# A lower bound for every wave function made of electron pairs in fixed orbitals: one C–C σ bond and one C–O σ bond of cysteine with its O6–C5–O7–H14 dihedral at 0°

Cysteine (C₃H₇NO₂S, SMILES SCC(N)C(=O)O, with its heavy atoms numbered from the left), with its O6–C5–O7–H14 dihedral at 0°. Bond lengths in Å: C3–C5 1.53; C5–O7 1.34. We keep 4 electrons in 4 delocalized RHF/6-31G orbitals, named by their main parts, and freeze the other 60. Filled in the mean field: 1 = σ(C5–O7) + σ(C3–C5), 2 = σ(C5–O7) − σ(C3–C5). Empty: 3 = σ*(C3–C5) − σ*(C5–O7), 4 = σ*(C3–C5) + σ*(C5–O7). Only h_pp and the Coulomb and exchange integrals are kept, as no others matter below.

H = Σ h_pq E_pq + ½ Σ (pq|rs) (E_pq E_rs − δ_qr E_ps), where E_pq = a†_p↑ a_q↑ + a†_p↓ a_q↓. It is defined by these rounded integrals, in units of 10 millihartree, with h_pq = h_qp and (pq|rs) = (qp|rs) = (rs|pq). Any others are zero.
h11 = −280, h22 = −228, h33 = −144, h44 = −138
(11|11) = 77, (11|22) = 48, (11|33) = 54, (11|44) = 58, (22|22) = 63, (22|33) = 56, (22|44) = 51, (33|33) = 58, (33|44) = 50, (44|44) = 58
(12|12) = 9, (13|13) = 9, (14|14) = 9, (23|23) = 10, (24|24) = 8, (34|34) = 10

Proved bounds are rounded outwards, the gaps between them come from the printed numbers, and a number after “at most” is rounded up. Means, estimates and other approximate numbers below are rounded one at a time, so a list of them can miss its exact total in the last digit, and one that shows as zero may just be small.

Let E be the lowest energy of 4 electrons among states in which each of these orbitals is either empty or doubly occupied (seniority zero). They include perfect pairing, the antisymmetrized geminal power and pair coupled cluster in these orbitals, so a lower bound on E limits the expectation value of H in any of those wave functions.

## Pairs as hard-core bosons

Let b_p = a_p↓ a_p↑ and N_p = b_p†b_p, which is 0 or 1. The b of different orbitals commute, and b_p b_p† = 1 − N_p. On these states
H = Σ_p (2 h_pp + (pp|pp)) N_p + Σ_{p<q} (4 (pp|qq) − 2 K_pq) N_p N_q + Σ_{p<q} K_pq (b_p†b_q + b_q†b_p),
with K_pq = (pq|pq). Count departures from the mean-field state Φ by x_i = 1 − N_i for its filled orbitals and x_a = N_a for its empty ones. Then the first two sums are
D = −702 + 309 x1 + 219 x2 + 172 x3 + 184 x4 + 174 x1x2 − 198 x1x3 − 214 x1x4 − 204 x2x3 − 188 x2x4 + 180 x3x4

## A trial state

Moving a pair from i to a raises D by some Δ. If that were the only excitation, it would have the amplitude −t, with t = K/(Δ/2 + √(Δ²/4 + K²)), and would lower the energy by K t. These are the main ones.

| i → a | K | Δ | t | K t |
| --- | --- | --- | --- | --- |
| 1 → 3 | 9 | 283 | 0.032 | 0.29 |
| 1 → 4 | 9 | 279 | 0.032 | 0.29 |
| 2 → 3 | 10 | 187 | 0.053 | 0.53 |
| 2 → 4 | 8 | 215 | 0.037 | 0.30 |

Tuning the amplitudes numerically for the lowest energy gives
ψ = exp(−0.03 b3†b1 − 0.03 b4†b1 − 0.05 b3†b2 − 0.03 b4†b2) Φ.
Summing exactly over its 6 configurations gives ⟨x⟩ ≈ (0.002, 0.003, 0.003, 0.002). D has the mean −700.83 and the hops −2.46, both rounded up, so E ≤ −703.29.

## A nearly linear bound on D

The squares will need a positive multiple of each x, so first get rid of most of D's products. They are large, but they are nearly those of the square of the total charge. With y_i = −x_i and y_a = x_a, the sum Σ y is zero, so we may subtract (Σ λ_p y_p)(Σ y). That takes λ_p + λ_q from the coefficient of each y_p y_q, and λ_p from that of x_p, as x² = x. If every y_p y_q had the same coefficient, taking each λ to be half of it would remove them all. In general we tune the λ numerically for the best final bound, together with the bounds on the products that remain. That tuning allows the square of any combination of the b, or of the b†, and not only the simpler squares in the next section. Tuning the λ, with general squares and nothing rounded, reaches a lower bound of about −703.41 (computed, not proved). With
λ = (106, 96, 92, 92),
D = −702 + 203 x1 + 123 x2 + 80 x3 + 92 x4 − 28 x1x2 − 16 x1x4 − 16 x2x3 − 4 x3x4
Drop the positive products. Bound each negative one by its own x, using x_p (1 − x_q) ≥ 0:
−28 x1x2 ≥ −28 x1, −16 x1x4 ≥ −12 x1 − 4 x4, −16 x2x3 ≥ −4 x2 − 12 x3, −4 x3x4 ≥ −4 x4
That leaves
D ≥ −702 + 163 x1 + 119 x2 + 68 x3 + 84 x4

## Squares that vanish to first order

To first order in its amplitudes, a state like ψ is annihilated by B_i = b_i† + Σ_a t_ia b_a† and by B_a = b_a + Σ_i t_ia b_i. Subtract Σ z_p B_p†B_p from H. That removes the hop between i and a exactly if t_ia = K_ia/(z_i + z_a). The squares of the B also contain z_p x_p + r_p (1 − x_p), where r_p = Σ_q z_q t_pq², which we round up, and the r are what lowers the bound. A hop c between two filled or two empty orbitals becomes a square when |c| (x_p + x_q) is added, so that is taken from the x too. The z should be as large as all this allows. Subtracting μ Σ y trades the filled orbitals' coefficients against the empty ones'. The numerically tuned value μ = −26 leaves room for
z = (128.6, 84.8, 84.9, 100.7)
B1 = b1† + (9/213.5) b3† + (9/229.3) b4†
B2 = b2† + (10/169.7) b3† + (8/185.5) b4†
B3 = b3 + (9/213.5) b1 + (10/169.7) b2
B4 = b4 + (9/229.3) b1 + (8/185.5) b2

The squares' cross terms also change the hops between two filled or two empty orbitals, to c = K_pq − Σ_s z_s t_ps t_qs. The table below adds up their unrounded sizes for each orbital, and rounds up. The c are about
8.62 for 1–2, 9.57 for 3–4

| orbital | coefficient of x, with μ | z | r | sizes of its leftover hops | what is left |
| --- | --- | --- | --- | --- | --- |
| 1 | 137 | 128.6 | 0.307 | 8.62 | 0.087 |
| 2 | 93 | 84.8 | 0.483 | 8.62 | 0.063 |
| 3 | 94 | 84.9 | 0.523 | 9.58 | 0.043 |
| 4 | 110 | 100.7 | 0.356 | 9.58 | 0.076 |

No leftover is negative. Hence E ≥ −702 − 0.307 − 0.483 − 0.523 − 0.356 = −703.669.

The lower bound is at most 0.38 below the upper bound. Evaluating each nonnegative part in ψ shows where that slack lies.

| part | slack |
| --- | --- |
| the squares for the filled orbitals | 0.05 |
| the squares for the empty orbitals | 0.05 |
| the squares for the leftover hops | 0.18 |
| the products that were dropped or bounded | 0.09 |
| the leftover terms in x, and rounding | 0.00 |
| rounding of the total and of the rows above | 0.01 |

## Putting the other hops to work

A hop K between two filled or two empty orbitals was paid for by the plain square of b_p + b_q or its adjoint, which doesn't vanish on ψ. Use the square of B_p + B_q instead. It pays for part of the main hops as well, and should win back up to about K Σ_s (t_ps + t_qs)².

| hop | K | estimated gain |
| --- | --- | --- |
| 1–2 | 9 | 0.15 |
| 3–4 | 10 | 0.17 |

Do this for 1–2 and 3–4. So subtract Σ Z_pq B_p†B_q, where the matrix Z has z on its diagonal and these K off it, and is positive definite. The amplitudes must now solve Σ_j Z_ij t_ja + Σ_b t_ib Z_ba = K_ia, and r_p = Σ t_pq Z_qs t_sp. With μ = −25, take
z = (137.9, 94, 93, 108.9)
B1 = b1† + 0.0356 b3† + 0.0337 b4†
B2 = b2† + 0.0499 b3† + 0.0355 b4†
B3 = b3 + 0.0356 b1 + 0.0499 b2
B4 = b4 + 0.0337 b1 + 0.0355 b2

The squares' cross terms also change the hops between two filled or two empty orbitals, to c = K_pq − Z_pq − Σ t_ps Z_su t_uq. The table below adds up their unrounded sizes for each orbital, and rounds up. The c are about
−0.32 for 1–2, −0.36 for 3–4

| orbital | coefficient of x, with μ | z | r | sizes of its leftover hops | what is left |
| --- | --- | --- | --- | --- | --- |
| 1 | 138 | 137.9 | 0.266 | 0.33 | 0.036 |
| 2 | 94 | 94 | 0.405 | 0.33 | 0.075 |
| 3 | 93 | 93 | 0.441 | 0.36 | 0.081 |
| 4 | 109 | 108.9 | 0.297 | 0.36 | 0.037 |

No leftover is negative. Rounding the amplitudes leaves hops between filled and empty orbitals whose sizes add up to at most 0.026. Hence E ≥ −702 − 0.266 − 0.405 − 0.441 − 0.297 − 0.026 = −703.435.

The lower bound is at most 0.15 below the upper bound. Evaluating each nonnegative part in ψ shows where that slack lies.

| part | slack |
| --- | --- |
| the squares for the filled orbitals | 0.01 |
| the squares for the empty orbitals | 0.01 |
| the squares for the leftover hops | 0.00 |
| the products that were dropped or bounded | 0.09 |
| the leftover terms in x, and rounding | 0.03 |
| rounding of the total and of the rows above | 0.01 |

## Result

So, rounding outwards, −703.44 ≤ E ≤ −703.29 is proved for this Hamiltonian. The window is 0.15 wide (about 1.5 millihartree), against the 1.29 by which the upper bound lies below the mean-field determinant. Diagonalizing in floating point gives E ≈ −703.30, which isn't part of the proof.